Euler–Rayleigh sums for a confined well on the line

(a) A particle on the line is kept in |x| < 1, with ∂ψ/∂n = −4ψ at |x| = 1. It has H = p² − λv, with ħ = 1 and v = (1 − |x|)(1 + 2|x|). Enclose the coupling λ₁ above which it has a negative level. Also bound the next such coupling λ₂ with the same symmetry.
(b) As in (a), with v = (1 − |x|)(1 + 3|x|).
(c) As in (a), with v = (1 − |x|)(1 + 4|x|).

Bounds are rounded outwards (lower ones down, upper ones up). Gaps and percentages come from the rounded numbers as printed.

(a) The lowest state f is even, so work on 0 < x < 1. The wall sets f′(1) = −4f(1). The regular solution of −f″ = λvf is Σ(−λ)ᵏfₖ, with f₀ = 1, and each xⁿ in vfₖ puts xⁿ⁺²/((n + 1)(n + 2)) into fₖ₊₁. With cₖ = fₖ(1) + fₖ′(1)/4, Σ(−λ)ᵏcₖ is entire of order ½ and equals Π(1 − λ/λⱼ). Newton's identities give sₖ = Σλⱼ⁻ᵏ, and sₖ^(−1/k) < λ₁ < sₖ₋₁/sₖ.

Order 1:
  f₁ = x²/2 + x³/6 − x⁴/6
  c₁ = 3/4 + 7/24 − 1/3 = 17/24
  s₁ = c₁ = 17/24
so λ₁ ≥ 1.411.

Order 2:
  f₂ = x⁴/24 + x⁵/30 − x⁶/30 − x⁷/84 + x⁸/168
  c₂ = 1/12 + 3/40 − 1/12 − 11/336 + 1/56 = 101/1680
  s₂ = c₁s₁ − 2c₂ = 289/576 − 101/840 = 7691/20160
so λ₁ ≥ 1.619 and λ₁ ≤ 1.8568.

Order 3:
  f₃ = x⁶/720 + x⁷/560 − x⁸/672 − 47x⁹/30240 + 17x¹⁰/25200 + x¹¹/3696 − x¹²/11088
  c₃ = 1/288 + 11/2240 − 1/224 − 611/120960 + 17/7200 + 5/4928 − 1/2772 = 1789/950400
  s₃ = c₁s₂ − c₂s₁ + 3c₃ = 130747/483840 − 1717/40320 + 1789/316800 = 6208141/26611200
so λ₁ ≥ 1.62442 and λ₁ ≤ 1.6353.

So 1.62442 ≤ λ₁ ≤ 1.63530, a gap of 0.67% of λ₁ itself. Numerically (uncertified) λ₁ ≈ 1.624699. On the same scale the lower bounds 1.41100, 1.61900 and 1.62442 miss it by 13%, 0.35% and 0.017%, and the upper bounds 1.85680 and 1.63530 by 14% and 0.65%.

Removing the first term from s₂, which works best, gives λ₂ ≥ (7691/20160 − 1/1.6353²)^(−1/2) ≥ 11.5, against about 20.8 (uncertified).

(b) Order 1:
  f₁ = x²/2 + x³/3 − x⁴/4
  c₁ = 3/4 + 7/12 − 1/2 = 5/6
  s₁ = c₁ = 5/6
so λ₁ ≥ 1.2.

Order 2:
  f₂ = x⁴/24 + x⁵/15 − 13x⁶/360 − x⁷/28 + 3x⁸/224
  c₂ = 1/12 + 3/20 − 13/144 − 11/112 + 9/224 = 857/10080
  s₂ = c₁s₁ − 2c₂ = 25/36 − 857/5040 = 881/1680
so λ₁ ≥ 1.3809 and λ₁ ≤ 1.5892.

Order 3:
  f₃ = x⁶/720 + x⁷/280 − x⁸/2016 − 97x⁹/22680 + 169x¹⁰/302400 + 3x¹¹/2464 − 3x¹²/9856
  c₃ = 1/288 + 11/1120 − 1/672 − 1261/90720 + 169/86400 + 45/9856 − 3/2464 = 13/4050
  s₃ = c₁s₂ − c₂s₁ + 3c₃ = 881/2016 − 857/12096 + 13/1350 = 37879/100800
so λ₁ ≥ 1.38575 and λ₁ ≤ 1.3955.

So 1.38575 ≤ λ₁ ≤ 1.39550, a gap of 0.70% of λ₁ itself. Numerically (uncertified) λ₁ ≈ 1.386005. On the same scale the lower bounds 1.20000, 1.38090 and 1.38575 miss it by 13%, 0.37% and 0.018%, and the upper bounds 1.58920 and 1.39550 by 15% and 0.69%.

Removing the first term from s₂, which works best, gives λ₂ ≥ (881/1680 − 1/1.3955²)^(−1/2) ≥ 9.5, against about 17.3 (uncertified).

(c) Order 1:
  f₁ = x²/2 + x³/2 − x⁴/3
  c₁ = 3/4 + 7/8 − 2/3 = 23/24
  s₁ = c₁ = 23/24
so λ₁ ≥ 1.043.

Order 2:
  f₂ = x⁴/24 + x⁵/10 − x⁶/36 − x⁷/14 + x⁸/42
  c₂ = 1/12 + 9/40 − 5/72 − 11/56 + 1/14 = 41/360
  s₂ = c₁s₁ − 2c₂ = 529/576 − 41/180 = 221/320
so λ₁ ≥ 1.2033 and λ₁ ≤ 1.3877.

Order 3:
  f₃ = x⁶/720 + 3x⁷/560 + 19x⁸/10080 − 233x⁹/30240 − x¹⁰/1134 + x¹¹/308 − x¹²/1386
  c₃ = 1/288 + 33/2240 + 19/3360 − 3029/120960 − 1/324 + 15/1232 − 2/693 = 2863/570240
  s₃ = c₁s₂ − c₂s₁ + 3c₃ = 5083/7680 − 943/8640 + 2863/190080 = 9593/16896
so λ₁ ≥ 1.20765 and λ₁ ≤ 1.21639.

So 1.20765 ≤ λ₁ ≤ 1.21639, a gap of 0.72% of λ₁ itself. Numerically (uncertified) λ₁ ≈ 1.207881. On the same scale the lower bounds 1.04300, 1.20330 and 1.20765 miss it by 14%, 0.38% and 0.019%, and the upper bounds 1.38770 and 1.21639 by 15% and 0.70%.

Removing the first term from s₂, which works best, gives λ₂ ≥ (221/320 − 1/1.21639²)^(−1/2) ≥ 8.2, against about 14.9 (uncertified).